Delsarte–Yudin and Cohn–Woo three-point bounds for 23 particles on the sphere S⁶ with the inverse-cube repulsion 1/r³

N = 23 classical particles lie on the unit sphere in ℝ⁷, and r is the chord between two. The energy E sums 1/r³ over all 253 pairs, and E₀ is its minimum.

Bounds are rounded outwards (lower ones down, upper ones up). The percentages that pairs and triples leave or close come from the printed bounds, and shares of the slack are rounded so that they add up.

With t = x·y = 1 − r²/2, a pair has f(t) = 1/(2 − 2t)^(3/2). The zonal polynomials of S⁶ are P₁ = t, P₂ = (7t² − 1)/6, P₃ = (3t³ − t)/2, P₄ = (33t⁴ − 18t² + 1)/16, … By the addition theorem, each structure factor S_k = 1 + (2/23) Σ_pairs P_k(t) is a sum of squares. For h = Σ c_k P_k,
E = 264.5 c₀ − 11.5 h(1) + Σ_pairs (f − h) + 11.5 Σ_(k≥1) c_k S_k,
so E₀ ≥ 264.5 c₀ − 11.5 h(1) if h ≤ f and c₁, c₂, … ≥ 0.

Where should h touch f? The uniform moments are ⟨t^j⟩ = 0, 1/7, 0, 1/21, … If S₁ to S_m vanished, a particle's 22 partners would have Σ t^j = 23⟨t^j⟩ − 1 = −1, 16/7, −1, 2/21, … up to j = m. Rule m, the Gauss or Radau quadrature for these sums, puts w partners at each root t of a polynomial. As f's derivatives are nonnegative, its Hermite interpolant there is an h ≤ f. Each has c_k ≥ 0, and proves E₀ ≥ 11.5 Σ w f. The last column is the rule's own 1 + Σ w P_(m+1)(t), which no real configuration can make negative. All entries are calculated from the unrounded t and w.
m | polynomial | t (w) | f(t) | lower bound | S_(m+1)
1 | 22t + 1 | −1/22 (22) | 0.3307 | 83.6 | −2.6
2 | (t + 1)(49t − 3) | −1 (2.21), 0.061 (19.79) | 0.1250, 0.3887 | 91.63 | −1.8
3 | 35t² + 14t − 3 | −0.555 (6.21), 0.155 (15.79) | 0.1824, 0.4548 | 95.628 | 1.0
At m = 4 the rule needs w = −13 at t = −1. Rule 3 has S₅ = 2.0, S₆ = 0.81, S₇ = 0.45, S₈ = 1.2, S₉ = 1.2, and nothing negative up to k = 16, so by duality those degrees add nothing.

For an explicit h of degree 3, round the nodes to −0.55, −0.55, 0.15, 0.15 (doubled where h is tangent). Calculated unrounded and shown to 5 decimals, f's divided differences are
order 0: 0.18321, 0.18321, 0.45116, 0.45116
order 1: 0.1773, 0.38277, 0.79616
order 2: 0.29353, 0.59055
order 3: 0.42431
h = 0.18321 + 0.1773(t + 0.55) + 0.29353(t + 0.55)² + 0.42431(t + 0.55)²(t − 0.15)
= 0.35027 + 0.55853t + 0.69662t² + 0.42431t³
= 0.44979 + 0.69997 P₁ + 0.59711 P₂ + 0.28287 P₃.
Here f − h = (t + 0.55)²(t − 0.15)² f⁽⁴⁾(ξ)/24 ≥ 0, h(1) = 2.0297 and E₀ ≥ 95.62.

Could real particles follow rule 3? Call its shells A, B. The polynomials ℓ_a = Σ ℓ_ak P_k that are 1 on shell a and 0 on the others are 0.218 − 1.4102 P₁, 0.782 + 1.4102 P₁. Sums of their products would be uniform averages, so a pair in shell c, at t, would carry 23 Σ ℓ_ak ℓ_bk P_k(t)/n_k − ℓ_a(1)δ_bc − ℓ_b(1)δ_ac triangles with the other sides a and b, where n_k = 1, 7 counts harmonics. The table uses the unrounded t and ℓ.
ab on c | Gram determinant | count
AA on A | −0.264 | −0.146
AB on A | 0.456 | 5.352
BB on A | 0.618 | 10.443
AA on B | 0.456 | 2.103
AB on B | 0.618 | 4.103
BB on B | 0.936 | 10.692
The count is negative for AA on A. About one particle, each of its B partners would see others at azimuthal cosines −0.593 (×4.103), 0.134 (×10.692), so (from the unrounded values) their structure factors on S⁵ would start 0, 0, 0.27, 1.19, 1.91, 0.66.

For three distinct particles x, y, z let u = x·y, v = x·z, p = y·z − uv and q = (1 − u²)(1 − v²). The zonal polynomials of the azimuths about x become Q₀ = 1, Q₁ = p, Q₂ = (6p² − q)/5, Q₃ = (8p³ − 3pq)/5, Q₄ = (80p⁴ − 48p²q + 3q²)/35, Q₅ = (24p⁵ − 20p³q + 3pq²)/7, … Averaged over triples, M_k[i, j] = 21⟨u^i v^j Q_k⟩ + ⟨u^(i+j) (1 − u²)^k⟩ is positive semidefinite, by the same addition theorem, and the Gram determinant requires q ≥ p². A semidefinite program adds this up to total degree D, and interval arithmetic verifies its bound.
D | moments | nearest shells t (w) with w > 0.06, uncertified | lower bound | seconds
6 | 22 | −0.55 (6.1), −0.07 (0.5), 0.16 (15.4) | 95.686 | 0.1
8 | 40 | −0.56 (5.7), −0.33 (0.8), 0.16 (15.3), 0.33 (0.2) | 95.873 | 0.2
10 | 66 | −0.54 (6.5), 0.16 (15.5) | 95.877 | 1.7
12 | 101 | −0.54 (6.5), 0.16 (15.5) | no gain | 1.7
14 | 146 | −0.54 (6.5), 0.16 (15.5) | no gain | 6.7

The best of 1000 numerical descents has, numerically, 4 kinds of site (8 + 6 + 6 + 3), with t from −0.803 to 0.289. Its verified energy gives 95.877 ≤ E₀ ≤ 96.187. Random positions average 144.57, so the correlation energy (the amount that the upper bound saves) is 48.38. Pairs alone leave 1.2% of the correlation energy. Triples close 10.4% of that at D = 6, 43.8% at D = 8, 44.5% at D = 10, 44.5% at D = 12 and 44.5% at D = 14, leaving 0.64%.

At D = 8 the gain over pairs (uncertified) falls to 48% without M₀, 29% without M₁ and 61% without M₂. It stays above 95% without any one of q ≥ p², M₃ and M₄. At D = 10, S₁ to S₅ are 0, 0, 0.075, 0.95, 2.0 in the relaxed optimum (where 0 means under 10⁻⁴) and 2.3×10⁻⁷, 0.014, 0.00088, 1.2, 1.7 in the trial. On the trial, the certificate's slack comes from penalized triangles (65%), M₂ (17%), pairs off the contacts (11%) and smaller terms (7%). No pair's slack can exceed the gap, so interval bounds on it show that a ground state has every r ≥ 0.67.